Two-dimensional H in an anisotropic trap, odd in z: finding a lower bound with a short, complete proof

An electron moves in the xz plane at distance r from a charge 1 fixed at the origin, and at distance ρ from the z axis. A harmonic trap centred on the origin has frequency 0.8 along z and 0.25 across. E is the lowest level that is odd in z. In atomic units
  H = −∇²/2 + V, with V = −1/r + ρ²/32 + 8z²/25.
A large variational calculation gives a computed E, which guides the searches but is not used in the proofs. The task is to prove a lower bound without a basis set, and to find an upper bound.

The configurations are 0 ≤ ρ ≤ r, and V = −1/r + 8r²/25 − 231ρ²/800. The lowest state is unique and has no nodes beyond those that its symmetry forces, so it is χ times a function of r and ρ², where χ = z. As ∇²χ = 0, ∇²(χf) = χΔf, where Δf = ∇²f + 2∇χ·∇f/χ. Then, off the axis,
  |∇r|² = 1, |∇ρ|² = 1, ∇r·∇ρ = ρ/r, Δr = 3/r, Δρ = 0.

The local energy of φ = χ exp(−S) is
  W = Hφ/φ = V + ΔS/2 − |∇S|²/2.
For any state ψ of this form, integration by parts gives ⟨ψ|H − W|ψ⟩ = ∫|∇ψ − ψ∇φ/φ|²/2 ≥ 0, so E ≥ inf W (Barta's inequality). Here S must be finite inside the region. It may have cusps, but no kink across a line, which would add a delta function to W. To be checked by hand, the proof must be short, so allow at most 15 terms in the numerator of W minus a constant, as one fraction in r and ρ. Limits are for ε → 0⁺. Proved bounds are rounded outwards.

A beam search adds simple terms to S one at a time, within that limit, with constants sized from the variational calculation. At each step it keeps up to three forms of S, judged by their gap to the computed E and the length of the numerator, and in all it tries about 110. The steps below retrace the winning form, and show in hindsight that all but the last fall short of the final bound. Each new term is compared with others that are picked afterwards, from those that do clearly worse, or from the best few of those that are too long for the search.

Start with S = αr, for which
  W = (3α − 2)/(2r) − α²/2 + 8r²/25 − 231ρ²/800.
A search over simple configurations finds a few that bound inf W from above.
  At r = 1.75, ρ = 1.5 (at 59° to the axis), W is W₁ = −α²/2 + 6α/7 − 5401/22400.
  At r = 1, ρ = 1 (perpendicular to the axis), W is W₂ = −α²/2 + 3α/2 − 31/32.
So inf W ≤ W₁/2 + W₂/2 = −α²/2 + 33α/28 − 27101/44800, which is concave. Whatever the coefficients, that is at most 0.09.

Some candidates for a term βf, with all the coefficients optimized (computed):
  f | terms in the numerator | best β | inf W
  ρ⁶/r⁵ | 9 | −0.072 | 0.13
  (r² − ρ²)²/r² | 12 | no gain (meaning under about 1% of what is left to gain)
  (r² − ρ²)/(3 + r) | 16 | 0.74 | 0.32
  ρ² | 5 | −0.13 | 0.14
  r² | 5 | 0.069 | −0.04
  r²/(3 + r) | 13 | 0.37 | −0.08
Another candidate within the limit, r² − ρ², does better at this step. But the winning form has f = ρ², for which Δf = 2, so that S = αr + βρ² and
  W = (3α − 2)/(2r) + β − α²/2 − 2αβρ²/r + 8r²/25 − (1600β² + 231)ρ²/800.
A search over simple configurations finds a few that bound inf W from above.
  At r = 1/ε + 1, ρ = 1/ε (far away, perpendicular to the axis), ε²W tends to C₁ = 1/32 − 2β², which must not be negative.
  At r = 1.25, ρ = 1 (at 53° to the axis), W is W₁ = −α²/2 − 8αβ/5 − 2β² + 6α/5 + β − 471/800.
So inf W ≤ W₁ + C₁ = −α²/2 − 8αβ/5 − 4β² + 6α/5 + β − 223/400 = 817/3400 − (5α + 8β − 6)²/50 − (136β + 23)²/6800. Whatever the coefficients, that is at most 0.25.

Some candidates for a term γf, with all the coefficients optimized (computed):
  f | terms in the numerator | best γ | inf W
  r(r² − ρ²)/(0.5 + r) | 17 | 0.32 | 0.50
  (r² − ρ²)²/r² | 12 | no gain
  r² | 6 | 0.29 | 0.49
  ρ²/r | 9 | −0.054 | 0.23
  ln(1 + r²) | 13 | −1.1 | 0.26
  ρ⁶/r⁵ | 12 | −0.020 | 0.22
  rρ²/(2 + r²) | 28 | −0.50 | 0.27
The winning form has f = r², for which Δf = 8, so that S = αr + βρ² + γr².
The optimum has α ≈ 0.667, β ≈ −0.196 and γ ≈ 0.285, and gives inf W ≈ 0.493. To leave room to round the coefficients, aim for E ≥ 0.49.

Round the coefficients to fractions one at a time, optimizing the rest again. Repeat with larger denominators, and keep the shortest proof found. With S = 167r/250 − 49ρ²/250 + 71r²/250,
  ∂S/∂r = 167/250 + 71r/125
  ∂S/∂ρ = −49ρ/125
  ΔS = 501/(250r) + 47/25
Multiply W − 0.49 by D = 500000r, which is positive, one part at a time:
  D(V − 0.49) = −500000 − 245000r + 160000r³ − 144375rρ²
  DΔS/2 = 501000 + 470000r
  D|∇S|²/2 = 4r(167 + 142r)² − 784ρ²(167 + 142r) + 38416rρ²
    = 111556r + 189712r² − 130928ρ² + 80656r³ − 72912rρ²
  N = D(W − 0.49) = 1000 + 113444r − 189712r² + 130928ρ² + 79344r³ − 71463rρ²
Put ρ = r − rv, with r ≥ 0 and 0 ≤ v ≤ 1. Then
  N = 1000 + 113444r − 58784r² + 7881r³ − 261856r²v + 142926r³v + 130928r²v² − 71463r³v²
    Its terms come closest to cancelling near r = 1.2, v = 1, so try simple squares, including some that are small there, and choose among them by linear programming:
    = 5749r(4 − r − 3v)² + 200v(1 − r)²(1 − v)(3 + 361r) + v(21 + 4400r)(6 − 5r)²/2 + 1162rv(5 − 4r)² + 2132r(1 − v)²(3 − r)² + (1 − v)(978 + 2268r + 80r²v + 1395r³v) + 22 + 4r + 600v² + 7r²v/2 + 71rv² + 3r³v
In the final forms, every term is a product of squares and of factors that are nonnegative in the allowed ranges, so W ≥ 0.49 everywhere, and E ≥ 0.49.

For an upper bound, try ψ = χP exp(−S), with S = αr and P a polynomial. With the parameters optimized (computed), a constant polynomial gives 0.6737. Add up to three more terms, one at a time, for as long as each closes at least 5% of the gap to the computed E and leaves the working short.
For the first of them, eight candidates are tried. The best, and a few of those that do clearly worse, would give:
  r²: 0.5929
  r⁴: 0.6486
  ρ²: 0.6583
Keep r².
The other seven are tried for the next term, and are listed in the same way:
  ρ⁴: 0.5676
  r⁴: 0.5915
  ρ²: 0.5823
Keep ρ⁴.
The other six are tried for the next term, and are listed in the same way:
  r³: 0.5646
  r⁴: 0.5648
  ρ²: 0.5675
Keep r³.

Take S = 7r/3 and P = 4 + 12r² + 2ρ⁴ − 3r³. By the variational principle E ≤ ⟨WP² + |∇P|²/2⟩/⟨P²⟩, where ⟨X⟩ is the mean of X with weight |χ|² exp(−2S). Here
  W = V + ΔS/2 − |∇S|²/2 = 5/(2r) − 49/18 + 8r²/25 − 231ρ²/800
  P² = 16 + 96r² − 24r³ + 144r⁴ + 16ρ⁴ − 72r⁵ + 9r⁶ + 48r²ρ⁴ − 12r³ρ⁴ + 4ρ⁸
  |∇P|²/2 = 288r² − 216r³ + 81r⁴/2 + 192ρ⁴ − 72rρ⁴ + 32ρ⁶
Averaged over directions with weight |χ|², ρ² → r²/4, ρ⁴ → r⁴/8, ρ⁶ → 5r⁶/64, ρ⁸ → 7r⁸/128 and ρ¹⁰ → 21r¹⁰/512. The radial integral has the weight r³, with r from 0 to ∞. Every integrand is then a polynomial times an exponential, and ∫rⁿ exp(−kr) = n!/kⁿ⁺¹.
With the exact means, ⟨P²⟩ ≈ 191.28 and ⟨WP² + |∇P|²/2⟩ ≈ 108.08, which proves E ≤ 0.5651.

Together, 0.49 ≤ E ≤ 0.5651, a window of 0.0751.